Particular solutions in a convex quadrilateral

The vertices are A(0, 0), B(3, 1), C(1, 3) and D(0, 1), anticlockwise. Enclose the lowest eigenvalues of the continuum −∇² with hard walls.

Bounds are rounded outwards (lower ones down, upper ones up), and the relative error ε is rounded up.

In polar coordinates about a corner, with θ = 0 on the next side and continuous across the polygon, write [ν] = J_ν(2.21r) sin νθ. If ν is a multiple of 180°/angle, this vanishes on both adjacent sides. The sum u of the terms below solves −∇²u = 2.21²u exactly, and is fitted to be small on the walls. Every fit starts from an accurate finite-element estimate of the level.

corner | angle | terms | r, θ at (1.2, 1.4) | value there
A | 71.57° | −0.05[2.515] − 0.04[5.030] | 1.844, 31.0° | −0.0235
B | 63.43° | 1.02[2.838] − 0.26[5.675] | 1.844, 32.5° | 0.4509
C | 71.57° | 0.05[2.515] + 0.03[5.030] | 1.612, 33.7° | 0.0231
D | 153.43° | 0.59[1.173] − 0.8[2.346] + 0.06[3.519] + 0.69[4.693] + 0.26[5.866] | 1.265, 108.4° | 0.5548

side | u at its midpoint, corner by corner | proved bound on its size along the side
AB | 0.0005 + 0.0147 = 0.0152 | 0.018
BC | −0.004 + 0.026 = 0.022 | 0.025
CD | −0.003 + 0.011 = 0.008 | 0.025
DA | 0.0040 + 0.0038 = 0.0078 | 0.018

On the disc of radius 0.85 about (1.2, 1.4), the angular mean of u is 1.005 J₀(2.21r), whose square integrates to 1.005²π×0.85²(J₀² + J₁²), with J₀ = 0.294 and J₁ = 0.582 at the rim. So ‖u‖ ≥ 0.987. Then ε = (wall maximum)√area/‖u‖ ≤ 0.025√4.5/0.987 ≤ 0.054, and Moler–Payne puts a level between 2.21²/(1 ± ε), in [4.63, 5.17]. It is λ₁, since finite elements prove λ₂ ≥ 10.5. Longer sums, with the wavenumber refitted, give:

terms | relative error ε | lower | upper | time
16 | 0.024 | 4.80 | 5.04 | 0.1 s
24 | 0.00072 | 4.9118 | 4.9190 | 0.1 s
32 | 0.00015 | 4.9146 | 4.9162 | 0.2 s
40 | 4.4×10⁻⁵ | 4.91520 | 4.91565 | 0.2 s
48 | 1.8×10⁻⁵ | 4.91533 | 4.91552 | 0.3 s

With one corner left out and all 32 terms placed at the others, ε is 0.012 without D (ν = 1.173), 0.0012 without C (ν = 2.515), 0.00035 without A (ν = 2.515) and 0.00031 without B (ν = 2.838).

Higher levels are enclosed in the same way, and numbered by finite-element bounds on their neighbours.

level | the one before ≤ | the next ≥ | ε, 48 terms | enclosure
2 | 4.92 | 12.3 | 3.8×10⁻⁶ | 10.686370 to 10.686452
3 | 10.7 | 18.4 | 2.0×10⁻⁵ | 12.43637 to 12.43688
4 | 12.5 | 20.9 | 5.2×10⁻⁶ | 18.77554 to 18.77574